13 neutrons in the 0j15/2 shell with an attraction in J = 14 pairs alone: bounds on the lowest I = 11/2 level

13 neutrons occupy one j = 15/2 orbit, a finite basis of 16 states. In MeV,
H = −n₁₄,
where n_J counts the pairs of angular momentum J = 0, 2, …, 14. The lowest level thus has as many J = 14 pairs as its quantum numbers permit. Bound E, the lowest of the two levels with total spin I = 11/2.

Bounds are rounded outwards (lower ones down, upper ones up), and the certificate's collected terms down. Gaps and percentages come from the printed numbers.

⟨H⟩ depends only on the mean n_J ≥ 0, so minimizing it under any conditions that every state obeys bounds E from below. There are 13·12/2 = 78 pairs, so E ≥ 78·(−1) = −78. Written as a sum over pairs, I² fixes X = 6 n₂ + 20 n₄ + 42 n₆ + 72 n₈ + 110 n₁₀ + 156 n₁₂ + 210 n₁₄ at I(I + 1) + 13·11·j(j + 1) = 143/4 + 36465/4 = 9152. These sum rules give −43.59, at n₀ ≈ 34.42 and n₁₄ ≈ 43.58.

The square of the rank-k multipole operator (k = 2, …, 15) can't be negative. Recoupled into pairs, it is G_k = 13 + 2 Σ R_k(J) n_J ≥ 0, with R_k(J) = −16{15/2 15/2 J; 15/2 15/2 k} (a 6j symbol). The three holes form pairs too. In a channel of w = 2J + 1 states, reordering the operators counts h_J = n_J + w(1 − 2·13/16) ≥ 0 of them, so n₀ ≥ 5/8, n₂ ≥ 25/8, n₄ ≥ 45/8, n₆ ≥ 65/8, n₈ ≥ 85/8, n₁₀ ≥ 105/8, n₁₂ ≥ 125/8 and n₁₄ ≥ 145/8. With v particles unpaired (the seniority), the quasi-spin Casimir gives n₀ = (13 − v)(5 − v)/32. Only v = 3 occurs here, so n₀ = 5/8.

Of these 23 inequalities the minimum violates 14. Each step imposes the violated one that raises the bound most. Only the closest runners-up are named, and bounds come from the unrounded minima.
1. Imposing n₁₂ ≥ 125/8 gives E ≥ −31.98, at n₀ ≈ 30.40, n₁₂ = 125/8 and n₁₄ ≈ 31.97. In its place, n₁₀ ≥ 105/8 would give −36.71, G₃ (which was −80) would give −36.89 and G₁₅ (which was −56) would give −37.28.
2. Imposing n₁₀ ≥ 105/8 gives E ≥ −25.10, at n₀ ≈ 24.15, n₁₀ = 105/8, n₁₂ = 125/8 and n₁₄ ≈ 25.10. In its place, G₃ (which was −76) would give −25.46, G₁₅ (which was −48) would give −26.89 and n₈ ≥ 85/8 would give −28.34.
3. G₃ = 13 − (881790 n₀ + 642694 n₂ + 194470 n₄ − 236642 n₆ − 400722 n₈ − 164970 n₁₀ + 294294 n₁₂ + 248430 n₁₄)/440895 is −55.0 there. Imposing G₃ ≥ 0 gives E ≥ −20.58, at n₄ ≈ 11.54, n₆ ≈ 17.14, n₁₀ = 105/8, n₁₂ = 125/8 and n₁₄ ≈ 20.57. In its place, n₈ ≥ 85/8 would give −21.46.
4. Imposing n₈ ≥ 85/8 gives E ≥ −19.38, at n₄ ≈ 16.92, n₆ ≈ 2.32, n₈ = 85/8, n₁₀ = 105/8, n₁₂ = 125/8 and n₁₄ ≈ 19.38. In its place, G₄ (which was −10) would give −19.73.
5. Imposing n₆ ≥ 65/8 gives E ≥ −19.13, at n₂ ≈ 5.61, n₄ ≈ 5.77, n₆ = 65/8, n₈ = 85/8, n₁₀ = 105/8, n₁₂ = 125/8 and n₁₄ ≈ 19.12. In its place, G₆ (which was −10) would give −19.20.
6. Imposing n₀ ≥ 5/8 gives E ≥ −19.12, at n₀ = 5/8, n₂ ≈ 4.65, n₄ ≈ 6.10, n₆ = 65/8, n₈ = 85/8, n₁₀ = 105/8, n₁₂ = 125/8 and n₁₄ ≈ 19.12. In its place, G₁₀ (which was −0.55) would give −19.13.
Now all 23 hold. For a certificate, subtract the conditions with rounded multipliers, collect terms, and give all 78 pairs the lowest coefficient:
H ≥ H − 0.7258 h₁₂ − 0.4109 h₁₀ − 0.07184 G₃ − 0.1743 h₈ − 0.04452 h₆ − 0.007658 h₀ + 0.005217 (X − 9152)
≥ −29.7278 + 0.1360 n₀ + 0.1360 n₂ + 0.1360 n₄ + 0.1360 n₆ + 0.1360 n₈ + 0.1360 n₁₀ + 0.1360 n₁₂ + 0.1360 n₁₄
≥ −29.7278 + 78·0.1360 ≥ −19.12.
Leaving out one group at a time, the linear program falls to −20.96 without the hole pairs and to −19.15 without the odd-rank G_k, and can spare seniority or the even-rank G_k.

Trial states in this sector bound E from above. The best I = 11/2 vector in 23 determinants (60 ms), with n_J ≈ 0.63, 4.08, 5.68, 8.20, 11.07, 14.07, 16.14, 18.13, gives E ≤ −18.12. (A state of greatest G₂ does as well, to two decimals.) The best vector's excess of 1.00 MeV over −19.12 comes from the certificate's terms (multiplier times value in the unrounded state), led by 0.4109·0.942 for h₁₀ (39%), 0.7258·0.518 for h₁₂ (38%), 0.07184·2.04 for G₃ (15%) and 0.1743·0.449 for h₈ (8%).

For O of the form a†a†a† (T1) or a†a†a (T2), the three-body terms of O†O + OO† ≥ 0 cancel, which leaves 40 matrix conditions on the n_J, of size ≤ 8. Step 6 violates seven, above all T2 at rank 21/2. With all 40, a minimum (uncertified) has n_J ≈ 0.63, 4.29, 6.49, 8.13, 10.63, 13.13, 15.63, 19.09.
conditions | E ≥ | gap | time
sum rules | −43.59 | 2547% | <1 ms
linear program | −19.12 | 100% | 4 ms
+ T1 | −19.12 | 100% | 30 ms
+ T2 | −19.09 | 97% | 80 ms
Gaps to the upper bound are shares of the 1 MeV spread of the pair energies. So −19.09 ≤ E ≤ −18.12 MeV, with the lower bound from the T2 row, whose own certificate isn't printed.

Nearby spins have these numbers of levels, two lower bounds and upper bound.
I | levels | linear program | + T1, T2 | E ≤
3/2 | 1 | −18.95 | −18.90 | −18.12
5/2 | 1 | −18.98 | −18.93 | −18.12
7/2 | 1 | −19.02 | −18.98 | −18.12
9/2 | 2 | −19.06 | −19.04 | −18.12
11/2 | 2 | −19.12 | −19.09 | −18.12
13/2 | 2 | −19.19 | −19.16 | −19.12
15/2 | 3 | −19.27 | −19.24 | −19.12
17/2 | 2 | −19.36 | −19.33 | −19.12
A further trial vector, of unrestricted spin, puts the ground state at or below −20.40. Run on all 18 possible spins, listed or not, the linear program leaves I = 35/2 or 39/2 for it, the least bound among the rest being −20.39 at I = 33/2. Adding T1 and T2 proves that I = 39/2, the least bound among the rest being −20.31 at I = 35/2.